Temple's bound with a proved gap for a 12-site piece of the triangular lattice in the Hubbard model

The sites, with one orbital each, lie on a triangular grid:

 1   2   3   4   5
   6       7   8   9  10
            11      12

The 18 nearest-neighbour bonds are 1–2–3–4–5, 7–8–9–10, 1–6, 2–6, 3–7, 4–7, 4–8, 5–8, 5–9, 7–11, 8–11, 9–12 and 10–12. The Hamiltonian is H = −t Σ hᵢⱼ + U Σ nᵢ↑nᵢ↓, where hᵢⱼ = Σσ (c†ᵢσ cⱼσ + h.c.) hops along a bond. Here t = 1 and U = 4, so energies are in units of t.

With five electrons and total spin 1/2, this finite lattice model has 8,580 multiplets, with energies E₀ ≤ E₁ ≤ …. We bound E₀ from both sides, using only products of the Hamiltonian with vectors.

Bounds are rounded outwards: lower ones (including Temple's ρ) down, and upper ones (the mean energies) up. Differences and percentages come from the printed numbers.

Temple's inequality says that a state with mean energy m and variance σ² gives E₀ ≥ m − σ²/(ρ − m), provided that m < ρ ≤ E₁. It follows from ⟨(H − E₀)(H − ρ)⟩ ≥ 0. A Ritz value for E₁ is an upper bound, so it can't serve as ρ. But the repulsion is positive, so no level Eⱼ falls as U grows, and at U = 0 all are known. The one-electron levels are −3.5339, −2.2681, −1.9583, −0.7612, −0.6400, 0.6158, 1 (twice), 1.2090, 1.4676, 1.7557 and 2.1134. Listing their occupations from the lowest up, the free doublets begin:

level | occupations | energy
E₀ | 221 | −13.5623
E₁ | 212 | −13.2525
E₂ | 2201 | −12.3652
E₃ | 22001 | −12.2440
E₄–E₅ | 2111 | −12.0554
E₆ | 122 | −11.9867
E₇–E₈ | 21101 | −11.9342
E₉ | 2021 | −11.7456

The free E₁ gives ρ = −13.253, but at U = 4 the best trial state has m = −12.132952, which is above it. So start from E₉ ≥ −11.746 and raise U in steps, with the start and the steps planned from the numerical low spectrum up to the final U. Eⱼ ≥ x means that at most j levels lie below x, so finding i of them in a window under x leaves at most j − i below the window, there and at all larger U. Residuals verify each value to 10⁻⁴ (0.2 s in all, without the planning).

U | known | eigenvalues found below that | conclusion
0.3 | E₉ ≥ −11.746 | −11.7600, −11.8099, −11.8186, −11.8763, −11.9038 | E₄ ≥ −11.904
0.75 | E₄ ≥ −11.904 | −11.9093, −12.0092 | E₂ ≥ −12.010
3.3 | E₂ ≥ −12.010 | −12.0210 | E₁ ≥ −12.022

So ρ = −12.022 is valid at U = 4, whereas such a chain from E₆ or E₇ is estimated to end near −12.13 or −12.16. The trial states are Lanczos vectors grown from the free ground doublet, which has Σ⟨nᵢ↑nᵢ↓⟩ = 2×0.0406 + 0.0874 + 0.0331 + 0.0456 + 0.0220 + 0.0517 + 0.0686 + 0.0852 + 2×0.0249 + 0.0068 = 0.5314, and so m ≈ −13.5623 + 4×0.5314. The tridiagonal matrix begins with −11.44, −2.31, 2.35, −0.52, −1.95 on its diagonal and 2.45, 3.28, 6.49, 4.98 beside it. Lehmann's bound is Temple's for the vector of the same Krylov space that makes it highest. Widths are shares of the 0.696 that m gains in all.

Lanczos steps | m ≥ E₀ | σ² | ρ − m | Temple | width | Lehmann | width
0 | −11.437 | 6.03 | −0.585 | no bound | – | no bound | –
1 | −12.0552 | 0.641 | 0.0332 | −31.4 | 2779% | −30.8 | 2693%
2 | −12.1028 | 0.148 | 0.0808 | −13.94 | 264% | −13.61 | 217%
3 | −12.120 | 0.0508 | 0.098 | −12.64 | 75% | −12.49 | 53%
4 | −12.1272 | 0.0236 | 0.1052 | −12.36 | 33% | −12.27 | 21%
6 | −12.1312 | 0.006313 | 0.1092 | −12.190 | 8.4% | −12.160 | 4.1%
8 | −12.1321 | 0.00150 | 0.1101 | −12.146 | 2.0% | −12.1387 | 0.95%
10 | −12.13243 | 0.000618 | 0.11043 | −12.1381 | 0.81% | −12.1346 | 0.31%
12 | −12.13265 | 0.000728 | 0.11065 | −12.1393 | 0.96% | −12.1339 | 0.18%
15 | −12.13288 | 0.000232 | 0.11088 | −12.1350 | 0.30% | −12.13336 | 0.069%
20 | −12.132952 | 0.0000132 | 0.110952 | −12.13308 | 0.018% | −12.133003 | 0.0073%

Taking E₀ ≈ −12.132952, after four steps the upper bound is off by 0.0058 and Temple's by 0.23. The inequality allows the admixed states to sit at ρ, 0.111 above E₀, while their typical excitation energy σ²/(m − E₀) is 0.0236/0.0058 ≈ 4.1. The numerical E₁ ≈ −11.854 in place of ρ would narrow Temple's last bracket by a factor of 2.51. Temple's last bound is −12.13308, and Lehmann's best gives −12.133003 ≤ E₀ ≤ −12.132952. This doublet is nondegenerate, with the next at least 0.110952 higher.